Bounds on the lowest ²Σu⁺ and ⁴Σu⁺ levels of C₃¹⁵⁺ (line, R = 0.5 bohr)

Three electrons move in the continuum around fixed nuclei: C(1), C(2) and C(3) lie on a line in that order, with spacing R, where R = 0.5. In atomic units Ĥ = h₁ + h₂ + h₃ + 1/r₁₂ + 1/r₁₃ + 1/r₂₃, with h = −∇²/2 − 6/r_C(1) − 6/r_C(2) − 6/r_C(3). Energies omit the nuclear repulsion, 2·36/0.5 + 36/1 = 180. The point group is D∞h, of whose rotations about the z axis only multiples of 45° are used to sort the states. In each of the sectors ²Σu⁺ (transforming like z) and ⁴Σu⁺, the levels are E₀ ≤ E₁ ≤ …, with each multiplet counted once. Enclose E₀.

Bounds are rounded outwards (lower ones and ρ down, upper ones up). Percentage gaps come from the printed numbers.

The simplest bound unites the centres. With the hydrogen-like g_A = −∇²/2 − 18/r_A, h = (1/3)g_C(1) + (1/3)g_C(2) + (1/3)g_C(3), so dropping the repulsion and filling each g's shells gives at least −364.5 for doublets (1s² 2s) and −243 for quartets (1s 2s 2p). The states of h below −7.4 are counted by the eigenvalues above 1 of its Birman–Schwinger kernel. Expanding that in 1950 Sturmians, with a bound on the rest, shows that eigenvalue number 32 is at most 0.979, so there are only 31: 6×σg + 5×σu + 4×πu + 2×πg + 2×δg + δu + φu. Gaussian orbitals |i⟩ approximate those, and πg + πu + σg + σu more allow for correlation. Bounds on their residuals prove h ≥ Σ eᵢ|i⟩⟨i| − 7.4(1 − P), where P projects on all 37. These are the main ones used below, with their radius about the centre of charge, their mean inverse distance from each kind of centre (which shows where they sit) and their e:

orbital | √⟨r²⟩ | ⟨1/r_C(1)⟩ | ⟨1/r_C(2)⟩ | e
1σg | 0.327 | 2.38 | 5.37 | −43.098
1σu | 0.525 | 3.63 | 2.18 | −36.055
2σg | 0.526 | 3.43 | 3.36 | −31.279
1πu | 0.553 | 1.66 | 2.31 | −22.216
3σg | 0.74 | 1.46 | 1.91 | −17.837
1πg | 0.74 | 1.64 | 1.60 | −16.708
2σu | 0.87 | 1.67 | 1.75 | −15.621
1δg | 0.85 | 1.19 | 1.41 | −13.557
3σu | 0.84 | 1.82 | 1.53 | −13.506
4σg | 1.1 | 1.35 | 1.48 | −13.287

Without repulsion a configuration has its bare energy, the sum of its e. Bazley's projection restores part of the repulsion: by Cauchy–Schwarz, 1/r₁₂ is at least the operator that is (Q r₁₂ Q)⁻¹ on a set Q of orbital pairs and 0 elsewhere. One use of it is to split Ĥ into pairs, as half the sum of hᵢ + hⱼ + 2/rᵢⱼ. Each term is then above −75.891 (³Σu⁺) as a triplet and −80.549 (¹Σg⁺) as a singlet. That gives (3/4)(−75.891 − 80.549) ≥ −117.330 for doublets, which have on average 3/2 pairs of each kind, and (3/2)(−75.891) ≥ −113.837 for quartets, whose three pairs are all triplets. With the three projected repulsions kept together, a state with an electron outside P is only known to lie above the other two electrons' bound plus that electron's −7.4. That is a ceiling on the bounds, at −83.274 − 7.4 = −90.674 for doublets and −77.501 − 7.4 = −84.901 for quartets. With all pairs in Q, the sectors with the lowest bounds are:

sector | lowest configuration | bare | configurations | E₀ ≥
²Σu⁺ | (1σg)² 1σu | −43.098 − 43.098 − 36.055 = −122.251 | 959 | −115.655
²Σg⁺ | (1σg)² 2σg | −43.098 − 43.098 − 31.279 = −117.475 | 974 | −110.743
²Πu | (1σg)² 1πu | −43.098 − 43.098 − 22.216 = −108.412 | 1424 | −101.864
²Πg | (1σg)² 1πg | −43.098 − 43.098 − 16.708 = −102.904 | 1392 | −97.144
²Δg | (1σg)² 1δg | −43.098 − 43.098 − 13.557 = −99.753 | 1055 | −94.382
⁴Σu⁺ | 1σg 1σu 2σg | −43.098 − 36.055 − 31.279 = −110.432 | 403 | −105.630
⁴Πg | 1σg 1σu 1πu | −43.098 − 36.055 − 22.216 = −101.369 | 663 | −96.422
⁴Πu | 1σg 2σg 1πu | −43.098 − 31.279 − 22.216 = −96.593 | 650 | −91.682
⁴Σg⁺ | 1σg 1σu 2σu | −43.098 − 36.055 − 15.621 = −94.774 | 394 | −90.553
⁴Δu | 1σg 1σu 1δg | −43.098 − 36.055 − 13.557 = −92.710 | 477 | −88.713

The next bare energies in ²Σu⁺ are 1σg 1σu 2σg at −110.432, (1σg)² 2σu at −101.817 and (1σg)² 3σu at −99.702. The next bare energies in ⁴Σu⁺ are 1σg 1σu 3σg at −96.990, 1σg 1σu 4σg at −92.440 and 1σg 2σg 2σu at −89.998. With Q limited to pairs of the lowest orbitals (51 s in all), the ceiling and the first two levels' bounds are:

orbitals | ²Σu⁺ ceiling | E₀ ≥ | E₁ ≥ | ⁴Σu⁺ ceiling | E₀ ≥ | E₁ ≥
2 | −91.086 | −116.424 | −108.947 | −85.067 | −108.947 | −95.505
3 | −90.918 | −116.086 | −104.875 | −84.973 | −105.929 | −95.411
5 | −90.895 | −116.063 | −104.874 | −84.973 | −105.929 | −95.411
8 | −90.853 | −115.999 | −104.831 | −84.968 | −105.919 | −92.927
12 | −90.839 | −115.898 | −104.670 | −84.932 | −105.774 | −92.836
18 | −90.804 | −115.853 | −104.578 | −84.928 | −105.740 | −92.758
31 | −90.788 | −115.812 | −104.512 | −84.919 | −105.700 | −92.733
35 | −90.745 | −115.750 | −104.480 | −84.915 | −105.694 | −92.703
37 | −90.674 | −115.655 | −104.326 | −84.901 | −105.630 | −92.656

For a normalized ψ of K symmetrized correlated Gaussians, λ = ⟨Ĥ⟩ is an upper bound and r = (Ĥ − λ)ψ is the residual. If λ < ρ ≤ E₁, then (Ĥ − E₀)(Ĥ − ρ) ≥ 0, which gives Temple's E₀ ≥ λ − ‖r‖²/(ρ − λ). Even with half its kinetic energy, h is certified to stay above −65. So with T the electrons' kinetic energy and any s > 0, Ĥ + c ≥ (T + s)/2 for c = 195 + s/2. Dividing the product by Ĥ + c discounts the residual's short wavelengths, and gives the weighted bound E₀ ≥ λ − μ(ρ + c)/(ρ − λ) for a certified μ ≥ 2⟨r|(T + s)⁻¹|r⟩. Both norms are rounded up far enough to cover the rounding of λ.

²Σu⁺ has ρ = −104.33, s = 50 and c = 220:

K | λ | ‖r‖² | μ | Temple's bound | weighted bound | seconds
2 | −110.055 | 1160 | 6.24 | −312.7 | −236.131 | 0.2
4 | −113.086 | 999 | 2.84 | −227.2 | −150.604 | 0.4
8 | −114.270 | 810 | 1.48 | −195.8 | −131.493 | 0.9
16 | −114.872 | 582 | 0.641 | −170.1 | −121.906 | 2.3
32 | −115.124 | 348 | 0.199 | −147.4 | −117.257 | 5.6
64 | −115.202 | 204 | 0.0528 | −134.0 | −115.764 | 20
128 | −115.221 | 103 | 0.0106 | −124.68 | −115.334 | 79

In the last row ρ − λ = 10.891, so the weighted bound subtracts 0.0106·115.67/10.891 ≤ 0.113.

⁴Σu⁺ has ρ = −92.66, s = 50 and c = 220:

K | λ | ‖r‖² | μ | Temple's bound | weighted bound | seconds
2 | −101.955 | 1290 | 4.94 | −240.8 | −169.633 | 0.2
4 | −104.396 | 994 | 1.67 | −189.1 | −122.517 | 0.5
8 | −105.057 | 775 | 0.677 | −167.6 | −112.012 | 0.9
16 | −105.328 | 401 | 0.188 | −137.0 | −107.218 | 2.2
32 | −105.407 | 216 | 0.0518 | −122.4 | −105.925 | 6.5
64 | −105.427 | 106 | 0.0107 | −113.73 | −105.534 | 23
128 | −105.4318 | 55.0 | 0.00208 | −109.74 | −105.4526 | 81

In the last row ρ − λ = 12.7718, so the weighted bound subtracts 0.00208·127.34/12.7718 ≤ 0.0208.

Here are the lower bounds together. In brackets is each one's gap to the best upper bound, relative to the ionization energy (the ion's ground energy, from a separate trial function, less this level's upper bound: −83.017 + 115.221 = 32.204 for ²Σu⁺) and the mean electron repulsion (4.917 for ⁴Σu⁺).

method | ²Σu⁺ | ⁴Σu⁺
united centres | −364.5 (774%) | −243 (2798%)
bare | −122.251 (22%) | −110.432 (102%)
pairs | −117.330 (6.5%) | −113.837 (171%)
Bazley, 37 orbitals | −115.655 (1.3%) | −105.630 (4.0%)
Temple | −124.68 (29%) | −109.74 (88%)
weighted | −115.334 (0.35%) | −105.4526 (0.42%)
E₀ ∈ | [−115.334, −115.221] | [−105.4526, −105.4318]

⁴Σu⁺ − ²Σu⁺ is in [9.7684, 9.9022], and the first row whose bound on ⁴Σu⁺ proves that order is "bare". Adding 180 for the centres puts ²Σu⁺ above 64.666, at least 118.666 above separated ground-state C⁵⁺ + C⁵⁺ + C⁵⁺ (−18 − 18 − 18 = −54). Adding 180 for the centres puts ⁴Σu⁺ above 74.547, at least 128.547 above separated ground-state C⁵⁺ + C⁵⁺ + C⁵⁺. The lowest doublet is ²Σu⁺, as the same methods give ²Σg⁺ ≥ −110.743, ²Πu ≥ −101.864, ²Πg ≥ −97.144 and at least −94.382 in every other sector. The lowest quartet is ⁴Σu⁺, as the same methods give ⁴Πg ≥ −96.422, ⁴Πu ≥ −91.682, ⁴Σg⁺ ≥ −90.553 and at least −88.713 in every other sector. The last trial functions have these means, which are not bounds (Σ runs over the electrons or their pairs, and equivalent centres are averaged):

state | kinetic energy | r₁₂ | Σ1/rᵢⱼ | Σ1/r_C(1) | Σ1/r_C(2)
²Σu⁺ | 53.099 | 0.591 | 6.705 | 8.546 | 12.078
⁴Σu⁺ | 67.232 | 0.725 | 4.917 | 9.407 | 10.782